The second [3,1]S° level of four electrons on a many-valley donor of charge 6, by projecting the repulsion

In an isotropic effective-mass model, four electrons with spin and valley labels are bound to a fixed charge Z = 6. In the continuum and in effective hartree, H = Σᵢ(pᵢ²/2 − 6/rᵢ) + Σᵢ<ⱼ 1/rᵢⱼ. The sector [3,1]S° has an orbital function of Young symmetry [3,1] (three electrons can share an orbital, but not four), L = 0 and odd parity, with multiplets at E₁ ≤ E₂ ≤ …. Enclose E₂.

Bounds and ranges are rounded outwards (lower ends down, upper ends up), with the blocks' levels rounded down. The shares kept and each step's gap come from the printed numbers.

Without repulsion the orbitals lie at −18/n², and [3,1]S° begins with 1s2p²3p at −29; 1s2p²4p at −28.125; 1s2p²5p at −27.72. So E₂ ≥ −28.125. As Z → ∞ the second level becomes 1s2p²4p. The hydrogenic Slater integrals of 1s2p²4p, in units of Z, are F⁰ = 59/243, G¹ = 112/2187 for 1s2p; F⁰ = 120149/1953125, G¹ = 270144/48828125 for 1s4p; F⁰ = 93/512, F² = 45/512 for 2p²; F⁰ = 1457/26244, F² = 65/6561, G⁰ = 560/177147, G² = 2128/531441 for 2p4p.

For a projector P on pair functions, Cauchy–Schwarz gives 1/r₁₂ ≥ P(P r₁₂ P)⁻¹P (Bazley). With a single function this replaces ⟨1/r₁₂⟩ by 1/⟨r₁₂⟩. At Z = 6 the six pairs of 1s2p²4p [3,1]S° are:
pair | number | ⟨1/r₁₂⟩ | ⟨r₁₂⟩ | share kept
1s2p [1,1]P° | 1/2 | F⁰ − G¹/3 = 1.354 | 0.8969 | 82%
1s2p [2]P° | 3/2 | F⁰ + G¹/3 = 1.559 | 0.8514 | 75%
1s4p [2]P° | 1 | F⁰ + G¹/3 = 0.3802 | 3.842 | 68%
2p² [1,1]Pᵉ | 1 | F⁰ − F²/5 = 0.9844 | 1.203 | 84%
2p4p [1,1]Pᵉ | 1/2 | F⁰ − F²/5 + G⁰ − G²/5 = 0.3354 | 3.938 | 76%
2p4p [2]Pᵉ | 3/2 | F⁰ − F²/5 − G⁰ + G²/5 = 0.3071 | 3.951 | 82%
Summed over pairs, that keeps 3.92 of a repulsion of 5.01.

Let P cover all pairs from 1s, 2p–4p, so that an electron outside this set feels no repulsion. Lower all omitted orbitals of each l to the first of them, written for instance ≥3d (Fox). This comparison Hamiltonian splits into blocks. The inner block, with all four in the set, has nine states, starting at −24.446 and −23.932. The others have infinitely degenerate levels. Here are the lowest few, one for each symmetry of the core, which is named by its largest component:
1s2p [1,1]P° + ≥3d, ≥3d: −21.342 − 18/9 − 18/9 ≥ −25.342
1s2p [2]P° + ≥3d, ≥3d: −21.270 − 18/9 − 18/9 ≥ −25.270
1s2p² [2,1]Pᵉ + ≥5p: −23.775 − 18/25 ≥ −24.495
1s + ≥3d, ≥3d, ≥4f: −18.000 − 18/9 − 18/9 − 18/16 ≥ −23.125
The first undercuts −23.932, so E₂ ≥ −25.342.

Next we add hydrogenic shells or compact orbitals r^(l+j) exp(−4.8r), j = 0, 1, …, whose one-electron levels are also replaced by lower bounds. Compact (1,1) means one s and one p in all. At each step E₂ lies above the lesser of the two block columns, and below full CI in the same orbitals, all verified in interval arithmetic. Gaps are relative to 4.326, the best CI energy's rise above −28.125, and times leave out the integrals and the other moves.
step | added | states | inner block's second level | lowest other block | CI | gap | seconds | other moves tried, and their gaps
1 | 1s, 2p–4p | 9 | −23.932 | [1,1]P° + ≥3d, ≥3d at −25.342 | −23.046 | 53% | 0.1 | –
2 | 5p–6p, 3d | 185 | −24.095 | [2,1]Pᵉ + ≥7p at −24.119 | −23.729 | 9.0% | 0.1 | –
3 | compact (1,1) | 414 | −23.971 | [2,1]Pᵉ + ≥7p at −23.997 | −23.774 | 5.2% | 0.2 | 7p: 8.3%
4 | compact (2,2,1) | 1302 | −23.861 | [2,1]Pᵉ + ≥7p at −23.893 | −23.793 | 2.3% | 0.5 | 7p: 4.5%
5 | 7p | 1896 | −23.861 | [2,1]Pᵉ + ≥8p at −23.807 | −23.793 | 1.6% | 0.4 | compact (3,3,2,1): 1.7%
6 | compact (3,3,2,1) | 5220 | −23.838 | [2,1]Pᵉ + ≥8p at −23.785 | −23.797 | 0.95% | 1.0 | 8p: 1.6%; 4d: 1.5%
7 | compact (5,4,3,2) | 12884 | −23.828 | [2,1]Pᵉ + ≥8p at −23.776 | −23.798 | 0.69% | 2.3 | 8p: 0.95%; 4d: 0.92%
8 | compact (7,6,5,4,3) | 70464 | −23.818 | [2,1]Pᵉ + ≥8p at −23.767 | −23.799 | 0.44% | 17 | 8p: 0.69%; 4d: 0.67%
Step 2 moves the limiting block's ≥3d to ≥4d for two electrons, worth 18(1/9 − 1/16 + 1/9 − 1/16) = 1.75, and the bound, now set by [2,1]Pᵉ + ≥7p, gains 1.223. Step 5 moves the limiting block's ≥7p to ≥8p, worth 18(1/49 − 1/64) = 0.0861, and the bound, now set by the inner block, gains 0.032. Thus −23.818 ≤ E₂ ≤ −23.799, from step 8.

These diagnostics are uncertified, and use unrounded values. The last CI state's repulsion of 3.64 comes mainly from the pair symmetries below. The fourth column is the share that the projection misses in each step's own CI state. The last is how far the second inner level, whichever state that then is, falls if this symmetry's repulsion is dropped.
symmetry | pairs | repulsion | missed at steps 1–8 | fall
[2]P° | 2.50 | 1.96 | 21%, 11%, 4.6%, 2.1%, 2.1%, 1.4%, 1.1%, 0.70% | 2.20
[1,1]Pᵉ | 1.50 | 0.836 | 11%, 4.6%, 4.0%, 1.3%, 1.3%, 0.46%, 0.38%, 0.18% | 0.885
[1,1]P° | 0.50 | 0.568 | 7.9%, 8.6%, 2.6%, 0.79%, 0.79%, 0.44%, 0.27%, 0.13% | 0.691
[2]Pᵉ | 1.50 | 0.274 | 15%, 1.6%, 1.5%, 0.87%, 0.86%, 0.66%, 0.59%, 0.47% | 0.315
In all 0.017 is missed, 79% of it in [2]P° pairs, against a last gap of 0.019. Traces aside, the CI state (in brackets, the inner block's) has 1.000 (1.000) s, 2.997 (2.997) p and 0.003 (0.003) d electrons, and in unscreened orbitals it includes 60% (60%) 1s2p²5p, 12% (12%) 1s2p²4p, 10% (9.8%) 1s2p3p5p and 9.3% (9.5%) 1s2p²3p.

Only a core of unnatural parity couples with a free electron to S°. The [3,1]S° continuum starts at the lowest [2,1]Pᵉ level of three electrons, which a separate calculation puts in [−23.470, −23.469]. So E₂ is bound by 0.329 to 0.349. Step 8's other eigenvalues put E₁ in [−24.120, −24.102]. With the inner block's next level in place of its second, the lower bound on E₃ first clears −23.799 at step 6, with −23.785, and reaches −23.767 at step 8, which proves E₃ − E₂ ≥ 0.032.

Beyond first order, Δ = E₂ + (25/32)Z² − 0.83480Z lies in [−0.702, −0.682]. Projection and CI at other charges give:
Z = 4 (1s, 2p–12p, 3d–4d, 4f + 14 compact): E₂ in [−9.857, −9.843], Δ in [−0.697, −0.682]
Z = 10 (1s, 2p–5p, 3d + 25 compact): E₂ in [−70.506, −70.460], Δ in [−0.729, −0.683]